Ground-state phase diagram of the hard-core lattice gas on the rectangular lattice

The infinite rectangular lattice consists of the integer points (x, y), with metric R² = x² + 2y². Each site has an occupation n = 0 or 1, and H = Σ V nᵢnⱼ − Σ μ nᵢ, counting each pair once, with couplings labelled by symmetry class. No two particles may form a pair of class 1 or 2.

class | R² | example | pairs per site
1 | 1 | (0,0) to (1,0) | 1
2 | 2 | (0,0) to (0,1) | 1
3 | 3 | (0,0) to (1,1) | 2
4 | 4 | (0,0) to (2,0) | 1
6 | 8 | (0,0) to (0,2) | 1

Bound the ground-state energy per site, E₀, for all real V₃, V₄, V₆ and μ.

With spatial averages θ = ⟨n⟩ and P = ⟨nᵢnⱼ⟩, the energy per site is E = −μθ + 2V₃P₃ + V₄P₄ + V₆P₆. An inequality that holds in every state of a small cluster can be averaged over all the cluster's symmetry images. That makes it a linear constraint on these moments in any configuration, periodic or not. Below, a, b, c, … are the values on a cluster's sites, in order, and brackets give the classes of their pairs.

On the pair a (0,0), b (2,0) [in class 4], L₁ = ⟨b(1−a)⟩ = θ − P₄ ≥ 0.
On (0,0), (0,2) [in class 6], L₂ = ⟨b(1−a)⟩ = θ − P₆ ≥ 0.
On the triangle a (0,0), b (1,1), c (0,2) [ab, bc in class 3; ac in 6], the integer N = a−b+c has ⟨N⟩ = θ and ⟨N²⟩ = 3θ − 4P₃ + 2P₆, so N(N−1) ≥ 0 gives L₃ = θ − 2P₃ + P₆ ≥ 0.
On (0,0), (2,0), (1,1) [ac, bc in 3; ab in 4], (a+b−c)(a+b−c−1) ≥ 0 gives L₄ = θ − 2P₃ + P₄ ≥ 0.
On the rectangle a (0,0), b (1,0), c (0,1), d (1,1) [ab, ac, bd, cd excluded; ad, bc in 3], N = a+b+c+d has ⟨N⟩ = 4θ and ⟨N²⟩ = 4θ + 4P₃, so (N−1)(N−2) ≥ 0 gives L₅ = 1 − 4θ + 2P₃ ≥ 0.
On a (0,−1), b (−1,0), c (0,0), d (1,0), e (0,1) [ac, bc, cd, ce excluded; ab, ad, be, de in 3; bd in 4; ae in 6], N = a+b+c+d+e has ⟨N⟩ = 5θ and ⟨N²⟩ = 5θ + 8P₃ + 2P₄ + 2P₆, so (N−1)(N−2) ≥ 0 gives L₆ = 1 − 5θ + 4P₃ + P₄ + P₆ ≥ 0.

These, with the obvious P₃ ≥ 0, P₄ ≥ 0 and P₆ ≥ 0, enclose a polytope with 9 vertices. As E is linear, its least value at a vertex bounds E₀ from below.

vertex | k with Lₖ = 0 | θ | P₃ | P₄ | P₆ | E
I | 1, 2, 3, 4 | 0 | 0 | 0 | 0 | 0
II | 1, 2, 3, 4, 5 | 1/2 | 1/2 | 1/2 | 1/2 | (2V₃ + V₄ + V₆ − μ)/2
III | 3, 4, 5, 6 | 1/3 | 1/6 | 0 | 0 | (V₃ − μ)/3
IV | 1, 2, 5 | 1/4 | 0 | 1/4 | 1/4 | (V₄ + V₆ − μ)/4
V | 1, 5, 6 | 1/4 | 0 | 1/4 | 0 | (V₄ − μ)/4
VI | 2, 5, 6 | 1/4 | 0 | 0 | 1/4 | (V₆ − μ)/4
VII | 6 | 1/5 | 0 | 0 | 0 | −μ/5
VIII | 1, 3, 5 | 1/3 | 1/6 | 1/3 | 0 | (V₃ + V₄ − μ)/3
IX | 2, 4, 5 | 1/3 | 1/6 | 0 | 1/3 | (V₃ + V₆ − μ)/3

Periodic structures realize these:
I: the empty lattice.
II: particles only where x + y ≡ 0 mod 2 (2-site cell).
III: particles only where x − y ≡ 0 mod 3 (3-site cell).
IV: particles only at (0,0), with periods (2,0), (0,2) (4-site cell).
V: particles only where 2x + y ≡ 0 mod 4 (4-site cell).
VI: particles only where x + 2y ≡ 0 mod 4 (4-site cell).
VII: particles only where 2x − y ≡ 0 mod 5 (5-site cell).
VIII: particles only where 3x + 2y ≡ 0, 1 mod 6 (6-site cell).
IX: particles only where 2x + 3y ≡ 0, 1 mod 6 (6-site cell).

As all 9 are realized, the bound is always exact. A realized vertex is a ground state wherever no adjacent vertex (in brackets) is lower, for example:
VII: μ ≥ 0 (I), 5V₃ ≥ 2μ (III), 5V₄ ≥ μ (V), 5V₆ ≥ μ (VI).
VIII: μ ≥ V₃ + V₄ (I), 4V₃ + V₄ + 3V₆ ≥ μ (II), V₄ ≤ 0 (III), μ ≥ 4V₃ + V₄ (V).
IX: μ ≥ V₃ + V₆ (I), 4V₃ + 3V₄ + V₆ ≥ μ (II), V₆ ≤ 0 (III), μ ≥ 4V₃ + V₆ (VI).

The last table starts from the box in which each moment has its own range, and admits the Lₖ by cluster size. It counts the region's vertices and those that a structure realizes. The searches whose results were kept took under 0.01 s, with candidate clusters and inequalities already listed.

inequalities | vertices | realized | relative volume
none | 16 | 1 | 609
up to 2 sites | 10 | 1 | 203
up to 3 sites | 9 | 1 | 101
up to 4 sites | 9 | 8 | 1.01
up to 5 sites | 9 | 9 | 1.00